Certified bond orders and spin densities of the cation of isoxazole in the Hubbard model

The neutral parent is C₃H₃NO, with the SMILES c1cnoc1. Its five heavy atoms, numbered in that order, have one π orbital each, and the five bonds are 1–2–3–4–5 and 1–5. The Hamiltonian is H = −t Σ hᵢⱼ + Σ εᵢnᵢ + U Σ nᵢ↑nᵢ↓, where hᵢⱼ = Σσ (c†ᵢσ cⱼσ + h.c.) hops along a bond. Here t = 1 and U = 1, so energies are in units of t. The site energy εᵢ is −0.5 on nitrogen 3, −2.5 on oxygen 4, and 0 elsewhere.

Consider the lowest state of this finite lattice model with five π electrons and total spin S = Sᶻ = 1/2, or the equal mixture if there are several. We bound its expectation values of 12 local operators X, such as h₁₂, Sᶻ₃, n₅↑n₅↓ and S₁·S₂. A bond's order is ⟨hᵢⱼ⟩/2.

Bounds are rounded outwards (lower ones down, upper ones up). Ratios and percentages come from the printed numbers.

The Hückel levels are −3.279, −1.360, −0.811, 0.880 and 1.570, so five free electrons leave an open shell, with one in the orbital at −0.811. Atom by atom, the frontier orbital is (0.45, −0.22, −0.63, 0.03, 0.59) at −0.811. A numerical eigenvector of spin 1/2 over 100 determinants shows that the lowest doublet has ⟨H⟩ ≤ −8.7919, against −8.7426 for the best determinant found, a correlation energy of 0.0493. So that doublet's ⟨X⟩ lies between the least and greatest values over all moments that obey its ceiling on ⟨H⟩, make ⟨A†B⟩ a positive semidefinite matrix, and have ⟨A†Z⟩ = 0 for Z = Σnᵢ − 5 and the total Sᶻ − 1/2 and S⁺. A and B run over 1, cᵢσ, nᵢ, nᵢ↑nᵢ↓, cᵢ↑cᵢ↓ and the spins Sᵢ and the families below, together with adjoints, spin-rotated images and i ↔ j.

level | added | moments | ⟨H⟩ ≥ | room under the ceiling | room/correlation energy | seconds for all X
1 | nᵢ↓cᵢ↑ on the 5 atoms | 205 | −8.8503 | 0.0584 | 118% | 1.1
2 | Sᶻᵢcⱼ↑ + S⁻ᵢcⱼ↓ on the 5 bonds | 410 | −8.8101 | 0.0182 | 37% | 4.8
3 | Sᶻᵢcₖ↑ + S⁻ᵢcₖ↓ on the 5 pairs i, k two bonds apart; c†ᵢσ cⱼσ′ and cᵢσ cⱼσ′ on the 5 bonds; c†ⱼ↓cᵢ↑cᵢ↓ on the 5 bonds | 1200 | −8.7938 | 0.0019 | 3.9% | 44
4 | stationarity conditions, ⟨[H, A†B]⟩ = 0, true of any eigenstate, for A and B of the form cᵢ↑ or nᵢ↓cᵢ↑ | 1240 | −8.7936 | 0.0017 | 3.4% | 43

Each end of each interval on ⟨X⟩ has its own verified certificate.

X | free electrons | level 1 | level 2 | level 3 | level 4 | trial state
h₁₂ | 1.361 | [1.04, 1.57] | [1.22, 1.51] | [1.3470, 1.4331] | [1.3832, 1.3975] | 1.3927
h₁₅ | 1.022 | [0.70, 1.34] | [0.81, 1.19] | [0.9326, 1.0500] | [0.9783, 1.0017] | 0.9901
h₂₃ | 1.272 | [0.81, 1.51] | [0.97, 1.39] | [1.1195, 1.2529] | [1.1730, 1.2005] | 1.1874
h₃₄ | 0.751 | [0.51, 1.18] | [0.64, 1.02] | [0.7708, 0.8896] | [0.8220, 0.8371] | 0.8294
h₄₅ | 0.855 | [0.60, 1.26] | [0.75, 1.13] | [0.8837, 1.0028] | [0.9364, 0.9508] | 0.9437
h₁₂ − h₃₄ | 0.610 | [0.11, 0.84] | [0.34, 0.73] | [0.5031, 0.6187] | [0.5529, 0.5682] | 0.5633
Sᶻ₃ | 0.200 | [0.07, 0.32] | [0.143, 0.278] | [0.1988, 0.2374] | [0.2142, 0.2221] | 0.2188
Sᶻ₄ | 0.0003 | [−0.077, 0.072] | [−0.047, 0.035] | [−0.0152, −0.0016] | [−0.0095, −0.0072] | −0.0088
n₄↑n₄↓ | 0.777 | [0.56, 0.82] | [0.637, 0.773] | [0.6927, 0.7345] | [0.7112, 0.7168] | 0.7148
n₅↑n₅↓ | 0.051 | [0.008, 0.117] | [0.023, 0.085] | [0.0423, 0.0618] | [0.0504, 0.0535] | 0.0520
S₁·S₂ | −0.170 | [−0.49, 0.49] | [−0.288, −0.159] | [−0.2396, −0.2036] | [−0.2260, −0.2156] | −0.2211
S₃·S₄ | −0.053 | [−0.34, 0.34] | [−0.132, −0.029] | [−0.0881, −0.0608] | [−0.0774, −0.0700] | −0.0735

Level 1 proves that bond 1–2 has a higher order than 3–4. Level 3 proves that the interaction lowers ⟨S₁·S₂⟩ and that the spin density on atom 4 is negative. Subtracting level 4's intervals of h₁₂ and h₃₄ would give [0.5461, 0.5755], 1.92 times as wide as bounding the difference itself. Stationarity narrows the intervals by 71% for S₁·S₂ up to 88% for h₄₅.

A worse trial state raises the ceiling. At level 3 the interval for h₃₄ then grows like this:

ceiling raised by | room | interval | width/√room
0 | 0.0019 | [0.7708, 0.8896] | 2.7
0.002 | 0.0039 | [0.7441, 0.9161] | 2.8
0.005 | 0.0069 | [0.7150, 0.9449] | 2.8
0.03 | 0.0319 | [0.5818, 1.0756] | 2.8

From the first row to the third, the width goes as the room to the power 0.51, near the ½ expected if the least energy at fixed ⟨X⟩ is quadratic in ⟨X⟩.